Casimir inequalities for a spin-(3/2, ½, 1) Heisenberg strip with three sites, one triangle and two squares per cell

Each cell n ∈ ℤ has spins aₙ, bₙ and cₙ of lengths 3/2, ½ and 1 (ħ = 1), and

H = Σₙ [aₙ·bₙ + aₙ·aₙ₊₁ + aₙ·bₙ₊₁ + bₙ·cₙ + bₙ·cₙ₊₁ + cₙ·aₙ₊₁].

Bound the ground-state energy per cell, e, in exact rationals by adding angular momenta.

Bounds and percentage ranges are rounded outwards (lower ends down, upper ends up), but a fraction's decimal after ≈ is rounded to the nearest. The gap and percentages come from the printed bounds.

Averaged over n, let x = ⟨aₙ·bₙ⟩, y = ⟨aₙ·aₙ₊₁⟩, z = ⟨aₙ·bₙ₊₁⟩, u = ⟨bₙ·cₙ⟩, v = ⟨bₙ·cₙ₊₁⟩ and w = ⟨cₙ·aₙ₊₁⟩, so that e = x + y + z + u + v + w. A block here is two groups of spins, with one coupling inside each and one between them. The pairs in a group of total length A add up to [A(A + 1) − Σs(s + 1)]/2, and groups of lengths A ≥ B have a scalar product in [−B(A + 1), AB]. A block's lowest level is a linear inequality on the means, and a linear program combines these.

Single bonds give x ≥ −5/4, y ≥ −15/4, z ≥ −5/4, u ≥ −1, v ≥ −1 and w ≥ −5/2, so e ≥ −5/4 − 15/4 − 5/4 − 1 − 1 − 5/2 = −43/4 = −10.75.

Blocks of three spins:
- (a₁ + a₂ + b₂)² ≥ 3/4 (spin ½ or more) puts its three pairs' sum at or above (3/4 − 2×15/4 − 3/4)/2, so x + y + z ≥ −15/4 (the last optimum had −25/4).
- b₁·(c₁ + c₂) ≥ −½×(2 + 1), so u + v ≥ −3/2 (was −2).
- c₁·(b₁ + a₂) ≥ −1×(2 + 1), so u + w ≥ −3 (was −7/2).
- c₂·(b₁ + a₃) ≥ −1×(2 + 1), so v + w ≥ −3 (was −7/2).
Then e = (x + y + z) + (1/2)(u + v) + (1/2)(u + w) + (1/2)(v + w) ≥ −15/4 − 3/4 − 3/2 − 3/2 = −15/2 = −7.5. An optimal point is x = −1, y = −11/4, z = 0, u = −3/4, v = −3/4, w = −9/4.

Blocks of four spins:
- c₂·(b₁ + b₂ + a₃) ≥ −1×(5/2 + 1), so u + v + w ≥ −7/2 (was −15/4).
Then e = (x + y + z) + (u + v + w) ≥ −15/4 − 7/2 = −29/4 = −7.25. An optimal point is x = −3/4, y = −11/4, z = −1/4, u = −1/2, v = −1, w = −2. Such blocks of five or six gain nothing in x, y, z, u, v and w alone.

Bring in the uncoupled p = ⟨aₙ·cₙ⟩ and q = ⟨bₙ·aₙ₊₁⟩, which must cancel in the end:
- With a₁ + a₂ of length 0, 1, 2 or 3, 4 b₂·(a₁ + a₂) + a₁·a₂ is at least 0 − 15/4 = −15/4, −4 − 11/4 = −27/4, −6 − 3/4 = −27/4 or −8 + 9/4 = −23/4, so 4x + y + 4z ≥ −27/4.
- With a₁ + b₁ and c₁ + a₂ of lengths (1, ½), (1, 3/2), (1, 5/2), (2, ½), (2, 3/2) or (2, 5/2), 4 (a₁ + b₁)·(c₁ + a₂) + a₁·b₁ + 8 c₁·a₂ is at least −101/4, −77/4, −13/4, −101/4, −101/4 or −61/4, so x + 4y + 4u + 8w + 4p + 4q ≥ −101/4.
- b₂·(a₁ + c₂ + c₃) ≥ −½×(7/2 + 1), so z + u + v ≥ −9/4.
- With b₁ + c₂ of length ½ or 3/2, −a₂·(b₁ + c₂) + b₁·c₂ is at least −3/4 − 1 = −7/4 or −9/4 + 1/2 = −7/4, so v − p − q ≥ −7/4.
Then e = (3/8)(x + y + z) + (1/8)(4x + y + 4z) + (1/8)(x + 4y + 4u + 8w + 4p + 4q) + (1/8)(z + u + v) + (3/8)(u + v) + (1/2)(v − p − q) ≥ −45/32 − 27/32 − 101/32 − 9/32 − 9/16 − 7/8 = −57/8 = −7.125. An optimal point is x = −1/4, y = −11/4, z = −3/4, u = −1, v = −1/2, w = −15/8, p = 5/8, q = 5/8.

Bring in the uncoupled r = ⟨cₙ·bₙ₊₁⟩ and t = ⟨bₙ·bₙ₊₁⟩, which must cancel in the end:
- With a₁ + b₁ + c₁ + b₂ of length ½, 3/2, 5/2 or 7/2, 5 a₂·(a₁ + b₁ + c₁ + b₂) + 3 (a₁·b₁ + a₁·c₁ + a₁·b₂ + b₁·c₁ + b₁·b₂ + c₁·b₂) is at least −25/4 − 39/4 = −16, −75/4 − 21/4 = −24, −105/4 + 9/4 = −24 or −135/4 + 51/4 = −21, so 8x + 5y + 3z + 3u + 5w + 3p + 5q + 3r + 3t ≥ −24.
- With a₁ + c₁ + b₂ of length 0, 1, 2 or 3, 2 a₂·(a₁ + c₁ + b₂) + a₁·c₁ + a₁·b₂ + c₁·b₂ is at least 0 − 13/4 = −13/4, −5 − 9/4 = −29/4, −9 − 1/4 = −37/4 or −12 + 11/4 = −37/4, so 2x + 2y + z + 2w + p + r ≥ −37/4.
- With a₁ + c₁ and a₂ + b₂ of lengths (½, 1), (½, 2), (3/2, 1), (3/2, 2), (5/2, 1) or (5/2, 2), 20 (a₁ + c₁)·(a₂ + b₂) + 8 a₁·c₁ + 35 a₂·b₂ is at least −335/4, −95/4, −407/4, −287/4, −407/4 or −407/4, so 35x + 20y + 20z + 20w + 8p + 20r ≥ −407/4.
- With a₂ + b₂ of length 1 or 2, 2 (a₂ + b₂)·(a₁ + c₁ + a₃) + 5 a₂·b₂ is at least −10 − 25/4 = −65/4 or −20 + 15/4 = −65/4, so 5x + 4y + 2z + 2w + 2q + 2r ≥ −65/4.
- With b₁ + b₂ + c₂ of length 0, 1 or 2, −2 a₂·(b₁ + b₂ + c₂) + 3 (b₁·b₂ + b₁·c₂ + b₂·c₂) is at least 0 − 21/4 = −21/4, −3 − 9/4 = −21/4 or −6 + 15/4 = −9/4, so −2x + 3u + 3v − 2p − 2q + 3t ≥ −21/4.
- b₂·(a₁ + c₃) ≥ −½×(5/2 + 1), so z + v ≥ −7/4.
- With b₂ + c₂ of length ½ or 3/2, (b₁ + a₃)·(b₂ + c₂) + 2 b₂·c₂ is at least −3/2 − 2 = −7/2 or −9/2 + 1 = −7/2, so 2u + v + w + q + t ≥ −7/2.
- With b₁ + c₁ of length ½ or 3/2, −3 b₂·(b₁ + c₁) + b₁·c₁ is at least −3/4 − 1 = −7/4 or −9/4 + 1/2 = −7/4, so u − 3r − 3t ≥ −7/4.
Then e = (3/199)(8x + 5y + 3z + 3u + 5w + 3p + 5q + 3r + 3t) + (40/199)(2x + 2y + z + 2w + p + r) + (5/398)(35x + 20y + 20z + 20w + 8p + 20r) + (27/398)(5x + 4y + 2z + 2w + 2q + 2r) + (30/199)(−2x + 3u + 3v − 2p − 2q + 3t) + (4/199)(z + u + v) + (69/199)(z + v) + (27/199)(2u + v + w + q + t) + (42/199)(u − 3r − 3t) + (9/199)(v − p − q) ≥ −72/199 − 370/199 − 2035/1592 − 1755/1592 − 315/398 − 9/199 − 483/796 − 189/398 − 147/398 − 63/796 = −5547/796 ≈ −6.9686. An optimal point is x = −289/2388, y = −3271/1194, z = −1049/1194, u = −1/2, v = −2081/2388, w = −1479/796, p = 463/597, q = 41/398, r = 231/796, t = 151/1194.

All two-group blocks of up to six among nine consecutive spins (ordered a₁, b₁, c₁, a₂, …), with 24 unknowns, give e ≥ −6.0720 from 21 inequalities, a separate certificate that is not printed. The uncoupled p, q, r and t were picked with hindsight, by trying subsets of the means in this program's certificate.

From above, take products of blocks in which two groups at full length are coupled to their least total spin. The projection theorem gives the moments, and a bond between blocks has their product. Periods of 1, 2 and 3 cells were searched.
- Single spins, repeated every two cells: point a₁, c₁ up and b₁, a₂, b₂, c₂ down. Then x = (−3/4 + 3/4)/2 = 0, y = −9/4, z = (−3/4 + 3/4)/2 = 0, u = (−1/2 + 1/2)/2 = 0, v = (1/2 − 1/2)/2 = 0 and w = −3/2, so e ≤ −15/4 = −3.75.
- Pairs, repeated every two cells: couple c₁ with b₁ to total spin ½, pointing up, so that ⟨b₁·c₁⟩ = −1, ⟨cᶻ₁⟩ = 2/3 and ⟨bᶻ₁⟩ = −1/6; likewise c₂ with b₂, pointing down; point a₁ up and a₂ down. Then x = −1/4, y = −9/4, z = 1/4, u = −1, v = 1/9 and w = −1, so e ≤ −149/36 ≈ −4.1389.
- Up to four spins, repeated every two cells: couple a₁ + c₁ (spin 5/2) with b₁ + a₂ (spin 2) to total spin ½, pointing up, so that ⟨a₁·b₁⟩ = −21/20, ⟨a₁·a₂⟩ = −63/20, ⟨b₁·c₁⟩ = −7/10, ⟨c₁·a₂⟩ = −21/10, ⟨aᶻ₁⟩ = 7/10, ⟨cᶻ₁⟩ = 7/15, ⟨bᶻ₁⟩ = −1/6 and ⟨aᶻ₂⟩ = −1/2; couple c₂ with b₂ to total spin ½, pointing down, so that ⟨b₂·c₂⟩ = −1, ⟨cᶻ₂⟩ = −2/3 and ⟨bᶻ₂⟩ = 1/6. Then x = (−21/20 − 1/12)/2 = −17/30, y = (−63/20 − 7/20)/2 = −7/4, z = (7/60 + 1/12)/2 = 1/10, u = (−7/10 − 1)/2 = −17/20, v = (1/9 + 7/90)/2 = 17/180 and w = (−21/10 − 7/15)/2 = −77/60, so e ≤ −383/90 ≈ −4.2556.

Numerically, locally translation-invariant density matrices on 8 spins certify e ≥ −5.633 (2 s for the best cluster tried), and a matrix-product state of bond dimension 32 certifies e ≤ −5.363 (2 s). The gap between the rational bounds −6.0720 (from all two-group blocks) and −383/90 is 1.816, about 34% of |e| ≈ 5.363. By the numerical bounds, the rational lower bound's own error is 24 to 40% of that gap.

The matrix-product state has x = −0.5861, y = −2.1997, z = 0.0945, u = −0.8525, v = 0.0257, w = −1.8450, p = 1.0564, q = 0.5137, r = 0.1510 and t = 0.0226 (uncertified). Its excess over −5547/796 is the sum of each inequality's slack times its multiplier:

inequality | slack | multiplier | product
8x + 5y + 3z + 3u + 5w + 3p + 5q + 3r + 3t ≥ −24 | 3.0722 | 3/199 | 0.0463
2x + 2y + z + 2w + p + r ≥ −37/4 | 1.2903 | 40/199 | 0.2594
35x + 20y + 20z + 20w + 8p + 20r ≥ −407/4 | 13.7037 | 5/398 | 0.1722
5x + 4y + 2z + 2w + 2q + 2r ≥ −65/4 | 2.3491 | 27/398 | 0.1594
−2x + 3u + 3v − 2p − 2q + 3t ≥ −21/4 | 0.8694 | 30/199 | 0.1311
z + u + v ≥ −9/4 | 1.5177 | 4/199 | 0.0305
z + v ≥ −7/4 | 1.8702 | 69/199 | 0.6485
2u + v + w + q + t ≥ −7/2 | 0.5120 | 27/199 | 0.0695
u − 3r − 3t ≥ −7/4 | 0.3767 | 42/199 | 0.0795
v − p − q ≥ −7/4 | 0.2056 | 9/199 | 0.0093

These products, from the rounded means, add up to 1.6057.

With coupling J on the w bonds, e = x + y + z + u + v + Jw. Keep to coupled pairs. Other blocks then matter too:
- a₂·(a₁ + c₁ + a₃) ≥ −3/2×(4 + 1), so 2y + w ≥ −15/2.

J | optimal x, y, z, u, v, w | e ≥
0 to 11/8 | −3/4, −11/4, −1/4, −1, −1/2, −2 | −21/4 − 2J
11/8 to 4 | −3/4, −5/2, −5/16, −1/2, −1/2, −5/2 | −73/16 − (5/2)J